The order of the levels of a Coulomb potential with an exponential core

In the continuum in three dimensions, H = −½∇² + V(r) in atomic units, with V(r) = −1/r + 10e^(−0.5r). A level's label starts with its number of radial nodes plus ℓ + 1. In what order do the lowest levels come, and how short a proof does each step have?

Bounds are rounded outwards (lower ones down, upper ones up), and each staircase's heights away from the curve that it bounds, sometimes with an extra margin. Gaps between levels come from the printed numbers.

At a fixed energy ε, w = √r times the radial function obeys w″ = Qw in the variable ln r, with Q = (ℓ + ½)² + 2r²(V − ε). By Sturm's theorem its zeros count the sector's levels below ε, and raising Q can only remove zeros. So a staircase above Q can prove that one level is below ε, and a staircase below Q that the next is above. The table lists consecutive levels from a validated integration, with the running number of states, not counting spin. It then gives the gap to the next level, between the middles of their intervals and relative to the lower one's binding energy, a separating ε, and the fewest steps found for the two staircases, with at most 60 each and round radii.

level | E between | states | gap | ε | steps
1s | −0.04442 and −0.04441 | 1 | 8.2% | −0.043 | 27 + 13
2p | −0.04080 and −0.04079 | 4 | 16% | −0.0353 | 7 + 25
3d | −0.03437 and −0.03436 | 9 | 23% | −0.029 | 6 + 5
4f | −0.026617 and −0.026616 | 16 | 2.3% | – | none found
2s | −0.025999 and −0.025998 | 17 | 6.9% | −0.0251 | 38 + 34
3p | −0.02422 and −0.02421 | 20 | 13% | −0.023 | 25 + 11
4d | −0.02105 and −0.02104 | 25 | 8.1% | −0.0202 | 30 + 9
5g | −0.01934 and −0.01933 | 34 | 11% | −0.0183 | 12 + 14
5f | −0.01719 and −0.01718 | 41 | – | – | –

Two of these pairs of staircases are written out below. On a step of height ±k², let a be k times its length in ln r. Then y = w′/w becomes k(y + k tanh a)/(k + y tanh a) for +k², and k(y − k tan a)/(k + y tan a) for −k². A finite first step starts w at y = k, and the last step adds a zero if it's entered with y < −k. A wall is an infinitely high step, which starts w at zero or ends the count. Each row gives the radius where a step ends, its height (proved in interval arithmetic), a, the new y and the zeros so far. The proof itself uses unrounded a and y.

For 4d < −0.0202, Q = 6.25 − 2r + 0.0404r² + 20r²e^(−0.5r), and a staircase above Q must give at least two zeros:
r | height | a | y | zeros
7.5 | 42.5 | – | 6.519 | 0
8.8 | 20 | 0.7149 | 4.889 | 0
9.7 | 10.8 | 0.3200 | 4.044 | 0
10.5 | 5.4 | 0.1842 | 3.392 | 0
11 | 1.3 | 0.05304 | 2.983 | 0
11.5 | −0.9 | 0.04217 | 2.598 | 0
12 | −2.9 | 0.07248 | 2.228 | 0
12.5 | −4.7 | 0.08850 | 1.865 | 0
13 | −6.4 | 0.09922 | 1.503 | 0
13.5 | −7.8 | 0.1054 | 1.142 | 0
14 | −9.1 | 0.1097 | 0.7777 | 0
14.5 | −10.2 | 0.1121 | 0.4071 | 0
15.5 | −11.2 | 0.2232 | −0.3430 | 0
16.5 | −12.9 | 0.2246 | −1.189 | 0
17.5 | −14.3 | 0.2225 | −2.202 | 0
19.5 | −15.4 | 0.4247 | −5.327 | 0
31 | −16.9 | 1.906 | 1.373 | 1
33 | −15.7 | 0.2477 | 0.3408 | 1
35 | −14.2 | 0.2217 | −0.4986 | 1
37 | −12.4 | 0.1957 | −1.231 | 1
39 | −10.2 | 0.1681 | −1.897 | 1
41 | −7.8 | 0.1397 | −2.532 | 1
43 | −5 | 0.1065 | −3.152 | 1
45 | −1.9 | 0.06267 | −3.782 | 1
47 | 1.5 | 0.05326 | −4.447 | 1
50 | 7.3 | 0.1672 | −5.498 | 1
54 | 16.1 | 0.3088 | −7.286 | 1
60 | 31.7 | 0.5932 | −13.78 | 1
78 | 96.1 | 2.572 | 10.51 | 2
∞ | wall | – | – | 2

For 5g > −0.0202, Q = 20.25 − 2r + 0.0404r² + 20r²e^(−0.5r), and a staircase below Q must give no zeros:
r | height | a | y | zeros
12 | 9.2 | – | 3.033 | 0
14.5 | 2.73 | 0.3127 | 2.271 | 0
17 | −0.9 | 0.1509 | 1.559 | 0
19.5 | −2.95 | 0.2357 | 0.9415 | 0
32 | −4.46 | 1.046 | −1.529 | 0
36 | −2.38 | 0.1817 | −2.216 | 0
41 | 0.6 | 0.1007 | −3.000 | 0
49 | 6.16 | 0.4424 | −3.956 | 0
∞ | 19.25 | – | k ≈ 4.387 | 0

For 5g < −0.0183, Q = 20.25 − 2r + 0.0366r² + 20r²e^(−0.5r), and a staircase above Q must give at least one zero:
r | height | a | y | zeros
11.5 | 56.41 | – | 7.511 | 0
14.5 | 10.51 | 0.7515 | 3.870 | 0
17 | 1.94 | 0.2216 | 2.599 | 0
20 | −1.99 | 0.2293 | 1.587 | 0
23 | −4.74 | 0.3043 | 0.7354 | 0
32 | −6.26 | 0.8263 | −1.501 | 0
36 | −4.31 | 0.2445 | −2.464 | 0
40 | −1.18 | 0.1145 | −3.501 | 0
45 | 4.37 | 0.2462 | −5.030 | 0
52 | 15.22 | 0.5641 | −8.901 | 0
72 | 65.99 | 2.644 | 10.14 | 1
∞ | wall | – | – | 1

For 5f > −0.0183, Q = 12.25 − 2r + 0.0366r² + 20r²e^(−0.5r), and a staircase below Q must give at most one zero:
r | height | a | y | zeros
9.7 | 11 | – | 3.317 | 0
11.5 | 2.5 | 0.2691 | 2.406 | 0
13 | −2.5 | 0.1939 | 1.613 | 0
14.5 | −6.1 | 0.2697 | 0.7883 | 0
16 | −8.7 | 0.2904 | −0.08611 | 0
17.5 | −10.6 | 0.2918 | −1.072 | 0
19.5 | −12.4 | 0.3811 | −2.828 | 0
35 | −15.1 | 2.273 | 0.9486 | 1
39 | −13 | 0.3902 | −0.4820 | 1
43 | −10.1 | 0.3103 | −1.578 | 1
47 | −6.1 | 0.2197 | −2.484 | 1
52 | −1 | 0.1011 | −3.456 | 1
60 | 7.2 | 0.3840 | −4.680 | 1
∞ | 24 | – | k ≈ 4.899 | 1